A spin-6 Bose gas with collision energies 5, 0, 1, 8, 3, 8, 6: bounds for all particle numbers

N bosons of spin f = 6 share one spatial mode, so each has 13 states. With n_F the number of pairs of total spin F = 0, 2, 4, 6, 8, 10, 12,
H = 5 n₀ + n₄ + 8 n₆ + 3 n₈ + 8 n₁₀ + 6 n₁₂.
Bound the ground-state energy E_N for every N, and the energy per pair e = lim 2E_N/N².

Bounds are rounded outwards (lower ones down, upper ones up), and the certificate's constant and x_F terms down. Gaps and percentages come from the printed numbers, and pair fractions are rounded to sum to 1.

The energy per pair is linear in the fractions x_F of pairs with each F, and any condensate bounds it from above. In one Zeeman state the x_F are squared Clebsch–Gordan coefficients, and the energies are about 6 for |6⟩, 6.957 for |5⟩, 5.488 for |4⟩, 6.379 for |3⟩, 5.194 for |2⟩, 4.717 for |1⟩ and 4.985 for |0⟩. The lowest has x = (0, 21/143, 280/2431, 420/3553, 360/2717, 16170/96577, 2376/7429). Among all superpositions of two Zeeman states, the following have the two lowest interior minima. The state √p |6⟩ + √(1 − p) |−6⟩ has at most 6 p² + 6 (1 − p)² + 3.2454 p(1 − p), which is at most 3.812 at p = 1/2. The state √p |2⟩ + √(1 − p) |0⟩ has at most 5.1941 p² + 4.9849 (1 − p)² + 7.4911 p(1 − p), which is at most 4.414 at p = 0.461. A search over all 13 amplitudes finds nothing below the best of these, so e ≤ 3.812, with x ≈ (0.07692, 0.24176, 0.14399, 0.03406, 0.00318, 0.00009, 0.50000).

For k = 1, …, 12, the rank-k multipole's square, N + 2 Σ R_k(F) n_F with the 6j symbol R_k(F) = 13{6 6 F; 6 6 k}, isn't negative. So G_k = Σ R_k(F) x_F ≥ −1/(N − 1), which tends to 0. Minimizing over the x_F under such conditions bounds e from below. Start from e ≥ 0 at x₂ = 1, and each time impose the violated one that gains most. Only the closest runners-up are named, and bounds come from the unrounded minima.
1. G₁ = (−42 x₀ − 39 x₂ − 32 x₄ − 21 x₆ − 6 x₈ + 13 x₁₀ + 36 x₁₂)/42 is −13/14 there. Imposing G₁ ≥ 0 gives e ≥ 3.120, at x₂ = 12/25 and x₁₂ = 13/25. In its place, G₁₀ (which was −0.36) would give 1.130, G₃ (which was −0.60) would give 0.906 and G₆ (which was −0.14) would give 0.600.
2. G₆ = (14212 x₀ − 1938 x₂ − 3800 x₄ + 5253 x₆ − 4710 x₈ + 5797 x₁₀ + 484 x₁₂)/14212 is −0.0477 there. Imposing G₆ ≥ 0 gives e ≥ 3.338, at x₀ ≈ 0.0418, x₂ ≈ 0.4365 and x₁₂ ≈ 0.5217. In its place, G₁₀ (which was −0.17) would give 3.310, G₈ (which was −0.23) would give 3.248 and G₃ (which was −0.082) would give 3.184.
3. G₁₀ = (624036 x₀ − 222870 x₂ − 20976 x₄ + 254541 x₆ + 77694 x₈ + 4981 x₁₀ + 36 x₁₂)/624036 is −0.114 there. Imposing G₁₀ ≥ 0 gives e ≥ 3.611, at x₀ ≈ 0.073, x₂ ≈ 0.182, x₄ ≈ 0.245 and x₁₂ ≈ 0.500. In its place, G₃ (which was −0.098) would give 3.547.
4. G₇ = (−106590 x₀ + 36822 x₂ − 6935 x₄ − 8145 x₆ + 8145 x₈ + 29425 x₁₀ + 1089 x₁₂)/106590 is −0.021 there. Imposing G₇ ≥ 0 gives e ≥ 3.614, at x₀ ≈ 0.077, x₂ ≈ 0.223, x₄ ≈ 0.155, x₈ ≈ 0.065 and x₁₂ ≈ 0.480. In its place, G₉ (which was −0.068) would give 3.614.
All 12 now hold. As Σ x_F = 1,
5 x₀ + x₄ + 8 x₆ + 3 x₈ + 8 x₁₀ + 6 x₁₂ ≥ 3.6142 + 2.714 G₁ + 1.684 G₆ + 2.568 G₁₀ + 0.1524 G₇ + 4.0845 x₆ + 2.7962 x₁₀,
so for every N, 3.6142 N(N − 1) − 7.1184 N ≤ 2E_N ≤ 3.812 N(N − 1). This certificate is rounded.

Unrounded, the best condensate has, for k ≤ 8, G₁ = 0, G₂ ≈ 0.63, G₃ = 0, G₄ ≈ 0.21, G₅ = 0, G₆ ≈ 0.034, G₇ = 0, G₈ ≈ 0.0024. With its energy rounded up to 3.812, the excess of 0.1978 over 3.6142 comes from the certificate's terms (multiplier times value in the unrounded state), led by 4.0845·0.0341 for x₆ (70%) and 1.684·0.0341 for G₆ (29%). The other 1% is rounding and smaller terms.

Any q of the bosons have at least the q-particle ground energy, so that energy per pair also bounds e. It can be taken for the plain H, or after subtracting the best multiples of the G_k.
q | levels | e ≥, plain | e ≥, with G_k | gap | time
2 | 7 | 0.000 | 3.614 | 13% | 1 ms
3 | 25 | 2.357 | 3.659 | 9.9% | 0.2 s
4 | 86 | 2.357 | 3.699 | 7.3% | 0.8 s
6 | 676 | 3.086 | 3.751 | 4.0% | 2 s
Gaps are shares of 487/91 − 3.812, the gain over the mean pair energy. So 3.751 ≤ e ≤ 3.812, with the lower bound from the row q = 6, whose own certificate isn't printed. With the energy capped at that upper bound, the linear program proves that the optimal condensate has 0.054 ≤ x₀ and a spin per boson, √(42 G₁), of at most 1.75.

At finite N, the bounds on E_N are:
N | ≥ (same certificate) | ≥ (linear program at this N) | ≤ (diagonalization) | ≤ (condensate)
4 | 7.4 | 12.0 | 14.2 | 22.9
5 | 18.3 | 23.0 | 30.2 | 38.2
6 | 32.8 | 37.4 | 46.4 | 57.2
8 | 72.7 | 75.8 | 92.2 | 106.8
9 | 98.0 | 100.0 | 122.5 | 137.3